Closed-form bounds for 1,1′-binaphthyl in the Hubbard model

The molecule is C₂₀H₁₄, with the SMILES c1ccc2c(-c3cccc4ccccc34)cccc2c1. Its 20 carbons, numbered in that order, have one π orbital each, and the 23 bonds are 1–2–…–15, 16–17–18–19–20, 1–20, 4–19, 5–16, 6–15 and 10–15. The Hamiltonian is H = −t Σ hᵢⱼ + U Σ nᵢ↑nᵢ↓, where hᵢⱼ = Σσ (c†ᵢσ cⱼσ + h.c.) hops along a bond. Here t = 1 and U = 8, so energies are in units of t.

We bracket E₀, the lowest energy of this finite lattice model with 20 π electrons, from the bond graph and its spectrum. Working figures are rounded, while bounds come from interval arithmetic.

Bounds are rounded outwards (lower ones down, upper ones up), and working figures to the nearest. Gaps and percentages come from the printed bounds.

The graph is bipartite, with the 10 atoms 1, 3, 5, 7, 9, 11, 13, 15, 17 and 19 on one sublattice and 10 on the other, so by Lieb's theorem the ground state has spin 0. Its adjacency matrix A has no zero eigenvalues, and the eigenvalues are ±x, where y = x² solves y¹⁰ − 23y⁹ + 221y⁸ − … + 81 = 0. So x = 2.468, 2.244, 1.760, 1.580, 1.448, 1.180, 1 (twice), 0.772 and 0.443. Dropping the repulsion gives E₀ ≥ −2Σx ≥ −27.790.

At half filling the repulsion equals 4Σ(nᵢ − 1)². Give each atom all of its repulsion and half of each hop. Its d neighbours act as one orbital with hopping √d/2, so that star's lowest energy is 2 − √(4 + d). With 14 of degree 2 and six of degree 3, E₀ ≥ −14×0.4495 − 6×0.6458 = −10.1678.

Langer and Mattis's bound splits H − 40 by spin, into two copies of Tσ + 2Σsᵢ(nᵢσ − ½), where Tσ is one spin's hopping and sᵢ = 2nᵢ,−σ − 1 = ±1 is conserved. With s the diagonal matrix of those signs, each is at least −½tr√(A² + 4 − 2(As + sA)). Changing sign on one sublattice reverses only the last term, so by concavity it can be dropped:
E₀ ≥ 40 − tr√(A² + 4) ≈ 40 − 2(3.177 + 3.006 + 2.664 + 2.549 + 2.469 + 2.322 + 2×2.236 + 2.144 + 2.048) = −9.702, and the certified bound is E₀ ≥ −9.702.

For upper bounds, let the two spins fill the negative levels of −A with opposite staggered potentials ±Δ. At Δ = 3.7, with ω = √(x² + Δ²), each eigenvalue ±x contributes −x²/ω to the hopping energy and Δ/ω to the total staggered moment.

x | eigenvalues | ω | x²/ω | Δ/ω
2.468 | 2 | 4.448 | 1.369 | 0.832
2.244 | 2 | 4.327 | 1.164 | 0.855
1.760 | 2 | 4.097 | 0.756 | 0.903
1.580 | 2 | 4.023 | 0.621 | 0.920
1.448 | 2 | 3.973 | 0.528 | 0.931
1.180 | 2 | 3.884 | 0.358 | 0.953
1.000 | 4 | 3.833 | 0.261 | 0.965
0.772 | 2 | 3.780 | 0.158 | 0.979
0.443 | 2 | 3.726 | 0.053 | 0.993

The hopping energy is −11.058, and the moment per atom is m = 0.9296. Each atom's double occupancy is (1 − mᵢ²)/4, and uneven moments only lower the total, so this spin-density wave's repulsion is at most 40(1 − m²) ≈ 5.434, and E₀ ≤ −5.623. A self-consistent unrestricted determinant reaches −5.629, with |n↑ − n↓| = 0.94 (1, 2, 3, 7, 8, 9, 11, 12, 13, 14, 16, 17, 18, 20) and 0.91 (4, 5, 6, 10, 15, 19) on the atoms in brackets.

A product of singlets puts the six-electron ground state on the hexagons {1, 2, 3, 4, 19, 20} and {6, 7, 8, 9, 10, 15} (at most −2.0481 each) and the two-electron one on 5–16, 11–12, 13–14 and 17–18 (4 − √20 = −0.4721 each). The other seven bonds average to zero, so E₀ ≤ −5.984.

With the product of singlets, −9.702 ≤ E₀ ≤ −5.984, a gap of 62% of that state's binding energy from separate atoms. Redoing the closed-form constructions at other U, with Δ retuned (to 0, the free determinant, for U ≤ 2), gives:

U | E₀ ≥ | ≤ spin-density wave | ≤ product of singlets | gap to the best of these
0.5 | −25.431 | −25.289 | −21.612 | 0.56%
1 | −23.346 | −22.789 | −19.448 | 2.4%
2 | −19.882 | −17.789 | −15.763 | 12%
4 | −15.011 | −10.606 | −10.651 | 41%
16 | −5.453 | −2.858 | −3.105 | 76%